Certified correlations of the spin-(½, 2, ½) Heisenberg chain of linked triangles

Each cell n ∈ ℤ has spins aₙ, bₙ and cₙ of lengths ½, 2 and ½ (ħ = 1), and

H = Σₙ [aₙ·bₙ + bₙ·cₙ + aₙ·cₙ + 0.5 cₙ·aₙ₊₁].

Bound the mean of O = aₙ·aₙ₊₁, averaged over n, in every ground state, and then other correlations.

Bounds are rounded outwards (lower ones down, upper ones up). Widths come from the printed bounds.

The spectrum of O runs from −0.75 to 0.25. A matrix-product state of bond dimension χ = 48 has energy at most U = −2.8099 per cell. A ground state of H is a trial state for H + tΣₙO, so if that operator's energy is at least L(t), then t⟨O⟩ ≥ L(t) − U.

For t = 0.5, that operator is the sum of the translates of

K = a₁·b₁ + b₁·c₁ + a₁·c₁ + 0.5 c₁·a₂ + 0.5 a₁·a₂.

For total spin 3/2, with a₁ + b₁ and a₁ + b₁ + c₁ of lengths (3/2, 1), (3/2, 2) or (5/2, 2), the matrix is [[−23/8, 3√15/40, −3√10/40], [3√15/40, −33/40, √6/40], [−3√10/40, √6/40, −4/5]]. The sectors of K begin at −2.5 for total spin ½, −(15 + √73)/8 ≈ −2.9430005 for 3/2, −0.75 for 5/2 and 2.5 for 7/2. So ⟨O⟩ ≥ (−2.944 + 2.8099)/0.5 ≥ −0.269.

For t = −0.25, take

K = a₂·b₂ + b₂·c₂ + a₂·c₂ + 0.25 c₁·a₂ + 0.25 c₂·a₃ − 0.25 a₂·a₃.

The lowest sectors of K begin at −2.6875 for total spin 0, −2.794 for 1 and −2.799 for 2. So ⟨O⟩ ≤ (−2.799 + 2.8099)/(−0.25) ≤ −0.043.

Averaged over translations, any state's density matrix on the consecutive sites a₁, b₁, c₁, a₂, b₂, c₂, a₃, b₃ (written a₁…b₃) has equal marginals on its first and last five spins. Minimizing the energy over all such matrices, at round values of t picked with hindsight from the optimization below, gives:

t | L(t) | ⟨O⟩
−0.5 | −2.774 | ≤ −0.071
−0.2 | −2.7936 | ≤ −0.081
−0.1 | −2.8031 | ≤ −0.068
0.1 | −2.8263 | ≥ −0.164
0.2 | −2.8399 | ≥ −0.150
0.5 | −2.890 | ≥ −0.161

With t optimized for each side (in places only coarsely), and shown rounded, the interval closes as follows. Each row rests on separate certificates, which are not printed. Widths are fractions of the operator's spectral range.

best cluster tried of each length, by L(0) | L(0) | best t found (lower, upper) | ⟨O⟩ | width | time
a₁…a₂ | −2.844 | 0.539, −0.57 | −0.266 to −0.027 | 24% | 0.4 s
c₁…a₃ | −2.829 | 0.399, −0.344 | −0.236 to −0.053 | 18% | 0.09 s
a₁…c₂ | −2.829 | 0.399, −0.432 | −0.236 to −0.058 | 18% | 0.2 s
b₁…b₃ | −2.8158 | 0.264, −0.278 | −0.160 to −0.072 | 8.8% | 0.8 s
a₁…b₃ | −2.8140 | 0.285, −0.28 | −0.150 to −0.081 | 6.9% | 14 s

Without any U, a₁…b₃ allows −0.501 to 0.25; with U = −1.87499 (χ = 1), −0.488 to 0.25; with U = −2.794 (χ = 2), −0.191 to −0.042; with U = −2.806 (χ = 4), −0.164 to −0.069 (valid, but not optimal); with U = −2.80899 (χ = 8), −0.154 to −0.078 (valid, but not optimal).

The same method bounds other means. The last two columns, from the density matrix that gives L(0) and from the trial state, are uncertified.

operator | spectral range | proved on a₁…b₃ | width | at L(0) | trial state
aₙ·bₙ | 2.5 | −1.498 to −1.476 | 0.88% | −1.490 | −1.490
aₙ·cₙ | 1 | 0.2413 to 0.2498 | 0.85% | 0.2472 | 0.2470
cₙ·aₙ₊₁ | 1 | −0.196 to −0.127 | 6.9% | −0.161 | −0.153
bₙ·aₙ₊₁ | 2.5 | 0.598 to 0.739 | 5.6% | 0.672 | 0.626
aₙ·aₙ₊₁ | 1 | −0.150 to −0.081 | 6.9% | −0.116 | −0.106
bₙ·bₙ₊₁ | 10 | −3.804 to −3.229 | 5.8% | −3.648 | −3.346
aₙ·bₙ₊₁ | 2.5 | 0.537 to 0.703 | 6.6% | 0.630 | 0.567
cₙ·aₙ₊₂ | 1 | 0.036 to 0.120 | 8.4% | 0.092 | 0.066
aₙ·cₙ₊₁ | 1 | −0.146 to −0.074 | 7.2% | −0.107 | −0.096

These averages over n have consequences. The spins aₙ and bₙ are entangled for at least some n, as −1.476 < −1, the limit for separable states. The term aₙ·cₙ has a positive mean energy, at least 0.241.